¹³C in the p3/2–p1/2 shell model with pairing and quadrupole forces, spin 3/2

¹³C is modelled as four protons and five neutrons outside an inert ⁴He core, in the finite basis of the orbits 0p3/2 and 0p1/2 at ε = 0 and 3 MeV. They interact only through isovector pairing of time-reversed states, with G = 1.5 MeV (so that a J = 0 pair in one orbit gains (j + ½)G), and the force −1.5 MeV·(r₁r₂/b²)² P₂(cos θ₁₂) between distinct nucleons, for oscillator orbitals of length b. Bound E, the lowest of the 8 levels with spin I = 3/2.

After allowing for any numerical error, bounds are rounded outwards (lower ones down, upper ones up). Gaps come from the printed numbers.

Diagonal elements of the interaction V, in MeV:
p3/2–p3/2, J = 0…3: −4.88, −0.38, 1.13, −0.38
p3/2–p1/2, J = 1, 2: −1.88, −0.38 (T = 0) and 1.88, 0.38 (T = 1)
p1/2–p1/2, J = 0, 1: −1.50, 0
Between J = 0 pairs in p3/2, p1/2, V ≈ [−4.88, −4.77; −4.77, −1.50].

Average over all determinants of protons (p3/2)⁴, neutrons (p3/2)⁴ (p1/2)¹. Pair counts times means of the unrounded V, isospin 0 then 1, are 10·(−0.375) + 18·0.125 for p3/2–p3/2 and 2·(−0.938) + 6·0.938 for p3/2–p1/2. With Σε = 3, this centroid, taken without regard to spin, is 5.25.

H is the sum over 36 pairs of V + (ε₁ + ε₂)/8, whose lowest eigenvalues, with their (J, T), are at least −8.013 (0, 1), −3.508 (1, 0), −0.376 (3, 0) and −0.140 (2, 1). So E ≥ 36·(−8.013) ≥ −288.47. By Sasaki's bound one pair state holds at most (9 − 1)/2 = 4 pairs, so filling the multiplets gives E ≥ 12·(−8.013) + 12·(−3.508) + 12·(−0.376) ≥ −142.77.

Minimizing ⟨H⟩ over two-body density matrices that obey necessary conditions gives a lower bound. Coupled to good angular momentum, the matrix has 15 entries, with ⟨I²⟩ = 15/4 (which fixes the spin only on average) and ⟨T²⟩ ≥ 3/4. D, Q and G require ⟨O†O⟩ ≥ 0 for O = aa, a†a† and a†a, and T1 and T2 require ⟨O†O + OO†⟩ ≥ 0 for a†a†a† and a†a†a, in blocks labelled by the rank and isospin of O. Where a row's optimum clearly violates a block not yet imposed, one is named.
conditions | blocks, largest size | E ≥ | gap | violated eigenvalue | time
D | 6, 3 | −146.87 | 1811% | G(1, 0): −6.1 | 10 ms
DQ | 12, 3 | −3.06 | 68% | G(1, 0): −0.32 | 20 ms
DG | 14, 4 | −4.65 | 87% | Q(0, 1): −0.18 | 20 ms
DQG | 20, 4 | −0.82 | 41% | T2(1/2, 1/2): −0.089 | 20 ms
+T1 | 27, 5 | −0.82 | 41% | T2(1/2, 1/2): −0.089 | 40 ms
+T2 | 36, 17 | 0.14 | 29% | – | 80 ms
From above, diagonalization (15 states, 20 ms) gives 2.55. So 0.14 ≤ E ≤ 2.55 MeV, with the lower bound from the +T2 row, whose own certificate isn't printed. Gaps to that upper bound are shares of 8.25 MeV, the depth of V's lowest eigenvalue.

In the trial state, the DQG certificate's squares make up its gap of 3.37 MeV (Q 50%, G 50%). Of its 8 G blocks, these matter most. Listed, from unrounded values, are the lowest eigenvalue at the DQ optimum, the MeV lost if the block is dropped, its squares' value in the trial state, and the main transitions in its leading square.
block | eigenvalue | loss | value | transitions
(1, 0) | −0.32 | 1.0 | 0.37 | 77% p1/2→p1/2, 14% p1/2→p3/2, 7% p3/2→p1/2
(2, 0) | −0.09 | 0.35 | 1.31 | 64% p1/2→p3/2, 36% p3/2→p1/2

The orbits' occupations (uncertified), and the number of pairs in the fullest J = 0 isotriplet:
optimum | p3/2 | p1/2 | pairs
DQ | 6.27 | 2.73 | 3.44
DQG | 6.44 | 2.56 | 2.99
+T1 | 6.44 | 2.56 | 2.99
+T2 | 6.39 | 2.61 | 2.80
diagonalization | 6.19 | 2.81 | 2.43

The lowest level of each of these spins, with the same H, has these two lower bounds and upper bound:
I | DQG | +T2 | E ≤
1/2 | −2.61 | −2.16 | −0.04
3/2 | −0.82 | 0.14 | 2.55
5/2 | 3.32 | 5.18 | 10.29
7/2 | 12.38 | 12.95 | 12.96
Above the I = 1/2 level, I = 3/2 lies at 0.18 to 4.71, I = 5/2 lies at 5.22 to 12.45 and I = 7/2 lies at 12.99 to 15.12 MeV.